The least nuclear charge that holds ten bosons, four of charge −2, four of charge −3 and two of charge −6

In the continuum, bosons of unit mass, four of charge −2, four of charge −3 and two of charge −6, surround a fixed charge Z: H = Σ (pᵢ²/2 − Zqᵢ/rᵢ) + Σ qᵢqⱼ/rᵢⱼ, with qᵢ their charges' magnitudes. Bound Z*, the infimum of the Z at which the bottom E of its spectrum is an eigenvalue.

Bounds are rounded outwards (lower ones down, upper ones up). Gaps come from the printed bounds.

1. Lieb's argument. Let ψ be a normalizable ground state, and take the inner product of (H − E)ψ = 0 with rᵢψ, the weight being cut off far away if need be. The Hamiltonian without particle i is at least E, and the kinetic term is positive, as rp² + p²r > 0 by Hardy's inequality. So Σⱼ qᵢqⱼ⟨rᵢ/rᵢⱼ⟩ < Zqᵢ. Summed over any group, with rᵢ + rⱼ ≥ rᵢⱼ, this gives (Σq)² − Σq² < 2ZΣq. Taking in more and more of the particles:
Charge −6: Z > (12² − 2·36)/24 = 3
Charges −3 and −6: Z > (24² − (4·9 + 2·36))/48 = 9.75
All particles: Z > (32² − (4·4 + 4·9 + 2·36))/64 = 225/16 ≥ 14.06

2. Adding the last particle. Multiply a lowest state of the others by e^(−ζr), whose normalized density has a potential nowhere above ζ. Symmetry needn't be imposed, as the lowest energy is always bosonic. The energy changes by at most ζ²/2 − 2(Z − 30)ζ for a charge −2, ζ²/2 − 3(Z − 29)ζ for a charge −3 and ζ²/2 − 6(Z − 26)ζ for a charge −6. For Z > 30 each can be negative, so E lies below every threshold, and is an eigenvalue by the HVZ theorem.

Result: 14.06 ≤ Z* ≤ 30. Relative to the charge that makes it neutral, 32, the gaps are 84.4% (charge −6), 63.3% (charges −3 and −6) and 49.8% (all particles).

At Z = 33, the best ζ in step 2 shows that removal costs I ≥ 6²/2 for a charge −2, 12²/2 for a charge −3 and 42²/2 for a charge −6. The Hamiltonian without particle i is then at least E + Iᵢ, and step 1 sharpens to Σ Iᵢ⟨rᵢ⟩ < ZΣq − Σ qᵢqⱼ, over pairs. That gives 72⟨r⟩₂ + 288⟨r⟩₃ + 1764⟨r⟩₆ < 33·32 − 450 = 606, where the subscript is q. So the mean radii are below 8.42, 2.11 and 0.344.

Second case. Bosons of unit mass, six of charge −2, one of charge −3 and two of charge −6, surround a fixed charge Z: H = Σ (pᵢ²/2 − Zqᵢ/rᵢ) + Σ qᵢqⱼ/rᵢⱼ, with qᵢ their charges' magnitudes.

1. Lieb's argument.
Charge −6: Z > (12² − 2·36)/24 = 3
Charges −3 and −6: Z > (15² − (9 + 2·36))/30 = 4.8
All particles: Z > (27² − (6·4 + 9 + 2·36))/54 = 104/9 ≥ 11.55

2. Adding the last particle. The energy changes by at most ζ²/2 − 2(Z − 25)ζ for a charge −2, ζ²/2 − 3(Z − 24)ζ for a charge −3 and ζ²/2 − 6(Z − 21)ζ for a charge −6. For Z > 25 each can be negative, so E lies below every threshold, and is an eigenvalue by the HVZ theorem.

Result: 11.55 ≤ Z* ≤ 25. Relative to the charge that makes it neutral, 27, the gaps are 81.5% (charge −6), 74.8% (charges −3 and −6) and 49.8% (all particles).

At Z = 28, the best ζ in step 2 shows that removal costs I ≥ 6²/2 for a charge −2, 12²/2 for a charge −3 and 42²/2 for a charge −6. That gives 108⟨r⟩₂ + 72⟨r⟩₃ + 1764⟨r⟩₆ < 28·27 − 312 = 444, where the subscript is q. So the mean radii are below 4.12, 6.17 and 0.252.

Third case. Bosons of unit mass, six of charge −2, six of charge −3 and one of charge −6, surround a fixed charge Z: H = Σ (pᵢ²/2 − Zqᵢ/rᵢ) + Σ qᵢqⱼ/rᵢⱼ, with qᵢ their charges' magnitudes.

1. Lieb's argument.
Charges −3 and −6: Z > (24² − (6·9 + 36))/48 = 81/8 ≥ 10.12
All particles: Z > (36² − (6·4 + 6·9 + 36))/72 = 197/12 ≥ 16.41

2. Adding the last particle. The energy changes by at most ζ²/2 − 2(Z − 34)ζ for a charge −2, ζ²/2 − 3(Z − 33)ζ for a charge −3 and ζ²/2 − 6(Z − 30)ζ for a charge −6. For Z > 34 each can be negative, so E lies below every threshold, and is an eigenvalue by the HVZ theorem.

Result: 16.41 ≤ Z* ≤ 34. Relative to the charge that makes it neutral, 36, the gaps are 66.3% (charges −3 and −6) and 48.9% (all particles).

At Z = 37, the best ζ in step 2 shows that removal costs I ≥ 6²/2 for a charge −2, 12²/2 for a charge −3 and 42²/2 for a charge −6. That gives 108⟨r⟩₂ + 432⟨r⟩₃ + 882⟨r⟩₆ < 37·36 − 591 = 741, where the subscript is q. So the mean radii are below 6.87, 1.72 and 0.841.